The best order of 8 unequal ions in a linear harmonic trap

8 classical particles move on the x axis: 3 of kind A (charge q = 2, trap energy x² + 0.2x), 4 of kind B (charge q = 3, trap energy 1.5x² + 0.3x) and 1 of kind C (charge q = 3, trap energy 1.5x² − 0.6x). A pair at distance r adds qq′/r. Find the order in the ground state, and enclose its energy E₀.

Bounds, including the cost of other orders, are rounded outwards (lower ones down, upper ones up), and the closest rival's energy down and its slack up. Percentages come from the printed bounds.

In a fixed order each pair energy is convex in x′ − x, so it lies above its tangent at trial positions, a constant force qq′/r². The particles then decouple. With G the net force on one from the others and the linear term, minimizing kx²/2 − Gx, where k = q, gives E ≥ E_trial − Σ (kx − G)²/(2k) for that whole order. Take AABBBBAC at −3.69, −2.7, −1.73, −0.72, 0.26, 1.26, 2.21, 3.31. For each later particle, a row gives the distance, the pair energy and the force on that particle.
A₁ | 0.99, 4.0404, 4.0812 | 1.96, 3.0612, 1.5618 | 2.97, 2.0202, 0.6802 | 3.95, 1.519, 0.3846 | 4.95, 1.2121, 0.2449 | 5.9, 0.678, 0.1149 | 7, 0.8571, 0.1224
A₂ | 0.97, 6.1856, 6.3769 | 1.98, 3.0303, 1.5305 | 2.96, 2.027, 0.6848 | 3.96, 1.5152, 0.3826 | 4.91, 0.8147, 0.1659 | 6.01, 0.9983, 0.1661
B₃ | 1.01, 8.9109, 8.8227 | 1.99, 4.5226, 2.2727 | 2.99, 3.01, 1.0067 | 3.94, 1.5228, 0.3865 | 5.04, 1.7857, 0.3543
B₄ | 0.98, 9.1837, 9.3711 | 1.98, 4.5455, 2.2957 | 2.93, 2.0478, 0.6989 | 4.03, 2.2333, 0.5542
B₅ | 1, 9, 9 | 1.95, 3.0769, 1.5779 | 3.05, 2.9508, 0.9675
B₆ | 0.95, 6.3158, 6.6482 | 2.05, 4.3902, 2.1416
A₇ | 1.1, 5.4545, 4.9587
particle | G | kx | slack
A₁ | −7.39 | −7.38 | 2.5×10⁻⁵
A₂ | −5.4256 | −5.4 | 0.00016
B₃ | −5.2042 | −5.19 | 3.4×10⁻⁵
B₄ | −2.1865 | −2.16 | 0.00012
B₅ | 0.8678 | 0.78 | 0.0013
B₆ | 3.8401 | 3.78 | 0.00060
A₇ | 4.4336 | 4.42 | 4.6×10⁻⁵
C₈ | 9.8648 | 9.93 | 0.00071
The rows' pair energies sum to 13.388 + 14.5711 + 19.752 + 18.0103 + 15.0277 + 10.706 + 5.4545, and the trap adds 46.8731. The minimum for AABBBBAC is therefore in [143.7797, 143.7828].

trial for AABBBBAC | lower | upper | gap/E₀
equal spacing 1 from −3.7, matched to the equilibrium | 142.4 | 143.9 | 1.0%
equilibrium rounded to 0.1 | 143.24 | 143.83 | 0.41%
equilibrium rounded to 0.01 | 143.7797 | 143.7828 | 0.0022%
equilibrium rounded to 0.001 | 143.782338 | 143.782384 | 3.2×10⁻⁵%

The closest rival, AAABBBBC, taken at −3.72, −2.74, −1.91, −1.02, −0.04, 0.96, 2.01, 3.27, has the unbalanced forces 0.009, −0.083, 0.014, 0.05, 0.21, −0.294, 0.125, −0.031, so it can't go below its energy less its slack, 143.967 − 0.027 = 143.94. Certifying all 280 orders at their equilibria, in interval arithmetic, took 0.6 s. The table has the lowest 14 and the highest two.
rank | order | spacings | E, at least
1 | AABBBBAC | 0.99, 0.97, 1.01, 0.98, 1.00, 0.95, 1.10 | 143.782379
2 | AAABBBBC | 0.98, 0.83, 0.89, 0.98, 0.99, 1.06, 1.26 | 143.965
3 | AABBBABC | 0.99, 0.97, 1.01, 0.98, 0.87, 0.92, 1.25 | 144.028
4 | ABABBBAC | 1.14, 0.94, 0.88, 0.98, 1.00, 0.95, 1.09 | 144.046
5 | ABBBBAAC | 1.15, 1.08, 1.00, 0.98, 0.88, 0.81, 1.08 | 144.062
6 | AABABBBC | 0.99, 0.96, 0.88, 0.85, 0.99, 1.05, 1.26 | 144.092
7 | AABBBBCA | 0.99, 0.97, 1.01, 0.99, 1.01, 1.10, 1.13 | 144.097
8 | AABBABBC | 0.99, 0.97, 1.00, 0.85, 0.86, 1.05, 1.25 | 144.118
9 | ABBBABAC | 1.15, 1.08, 0.99, 0.85, 0.87, 0.94, 1.09 | 144.162
10 | ABBABBAC | 1.14, 1.07, 0.87, 0.85, 0.99, 0.95, 1.09 | 144.163
11 | ABABBABC | 1.14, 0.93, 0.88, 0.97, 0.87, 0.92, 1.25 | 144.294
12 | ABBBBACA | 1.15, 1.08, 1.00, 0.98, 0.89, 0.96, 1.12 | 144.334
13 | ABABBBCA | 1.14, 0.94, 0.88, 0.98, 1.01, 1.10, 1.13 | 144.360
14 | ABABABBC | 1.14, 0.93, 0.87, 0.85, 0.86, 1.05, 1.25 | 144.389
279 | CBBAAABB | 1.16, 1.02, 0.83, 0.71, 0.73, 0.89, 1.19 | 151.25
280 | CBAAABBB | 1.15, 0.88, 0.72, 0.71, 0.84, 1.03, 1.20 | 151.26
The first equilibrium's energy is at most 143.782380. So 143.782379 ≤ E₀ ≤ 143.782380, and the ground state is AABBBBAC. Any other order costs at least 0.18 more, about 0.13% of E₀.